Lattice gas on a chain with the infinite-range repulsion 216/r³

Each site of an infinite chain holds at most one classical particle, and every pair at distance r costs V(r) = 216/r³. Bound the least energy per site, E₀, over all configurations of density θ = 3/13, 3/10, 4/9, 7/11 or 2/3.

Bounds, including those on the terms of a sum, are rounded outwards (lower ones down, upper ones up). Values marked “about” are rounded to the nearest, and percentages come from the printed numbers.

Number the particles along the chain. The distance from one to its k-th successor is an integer with mean k/θ. If a potential U is convex, Jensen's inequality says that it costs least when that distance takes only the two nearest integers. Summing over k gives Hubbard's lower bound. Here V is convex, with second differences 170, 115/8, 2.978, …, so take U = V.

At θ = 3/13, k = 1 to 3 cost at least (2U(4) + U(5))/3 = 2.826, (U(8) + 2U(9))/3 ≥ 0.33815 and U(13) ≥ 0.09831 per particle. Each further 3 in k adds 13 to the distances, and all those terms add at least 0.10649. The sum, times θ, gives E₀ ≥ 0.77745. Particles at ⌊k/θ⌋ repeat 1000100010000 and have just these distances, so they are a ground state, and the same series, rounded up, gives E₀ ≤ 0.77746. Allowing real distances k/θ would give about 0.73636, which is 5.3% below that, and keeping only k = 1 would give 0.65215, or 16% below. The bound has a kink in θ wherever k/θ is an integer r, so the chemical potential jumps by Σ r[V(r−1) − 2V(r) + V(r+1)], here over r = 13, 26, …, which is about 0.0996.

At θ = 3/10, k = 1 to 3 cost at least (2U(3) + U(4))/3 ≥ 6.4583, (U(6) + 2U(7))/3 ≥ 0.7531 and U(10) = 0.216 per particle. Each further 3 in k adds 10 to the distances, and all those terms add at least 0.2343. The sum, times θ, gives E₀ ≥ 2.2985. Particles at ⌊k/θ⌋ repeat 1001001000 and have just these distances, so they are a ground state, and the same series, rounded up, gives E₀ ≤ 2.2986. Allowing real distances k/θ would give about 2.1031, which is 8.5% below that, and keeping only k = 1 would give 1.9374, or 16% below. The jump in chemical potential is a sum over r = 10, 20, …, which is about 0.287.

At θ = 4/9, k = 1 to 4 cost at least (3U(2) + U(3))/4 = 22.25, (U(4) + U(5))/2 = 2.5515, (U(6) + 3U(7))/4 ≥ 0.7223 and U(9) ≥ 0.2962 per particle. Each further 4 in k adds 9 to the distances, and all those terms add at least 0.4650. The sum, times θ, gives E₀ ≥ 11.682. Particles at ⌊k/θ⌋ repeat 101010100 and have just these distances, so they are a ground state, and the same series, rounded up, gives E₀ ≤ 11.683. Allowing real distances k/θ would give about 10.131, which is 13% below that, and keeping only k = 1 would give 9.888, or 15% below. The jump in chemical potential is a sum over r = 9, 18, …, which is about 0.440.

At θ = 7/11, k = 1 to 7 cost at least (3U(1) + 4U(2))/7 = 108, (6U(3) + U(4))/7 ≥ 7.3392, (2U(4) + 5U(5))/7 ≥ 2.1985, (5U(6) + 2U(7))/7 ≥ 0.8942, (U(7) + 6U(8))/7 ≥ 0.4515, (4U(9) + 3U(10))/7 ≥ 0.2618 and U(11) ≥ 0.1622 per particle. Each further 7 in k adds 11 to the distances, and all those terms add at least 0.4946. The sum, times θ, gives E₀ ≥ 76.237. Particles at ⌊k/θ⌋ repeat 11011011010 and have just these distances, so they are a ground state, and the same series, rounded up, gives E₀ ≤ 76.238. Allowing real distances k/θ would give about 42.579, which is 44% below that, and keeping only k = 1 would give 68.727, or 9.9% below. The jump in chemical potential is a sum over r = 11, 22, …, which is about 0.195.

At θ = 2/3, k = 1 to 2 cost at least (U(1) + U(2))/2 = 121.5 and U(3) = 8 per particle. Each further 2 in k adds 3 to the distances, and all those terms add at least 5.130. The sum, times θ, gives E₀ ≥ 89.753. Particles at ⌊k/θ⌋ repeat 110 and have just these distances, so they are a ground state, and the same series, rounded up, gives E₀ ≤ 89.754. Allowing real distances k/θ would give about 51.288, which is 43% below that, and keeping only k = 1 would give 81.000, or 9.8% below. The jump in chemical potential is a sum over r = 3, 6, …, which is about 45.9.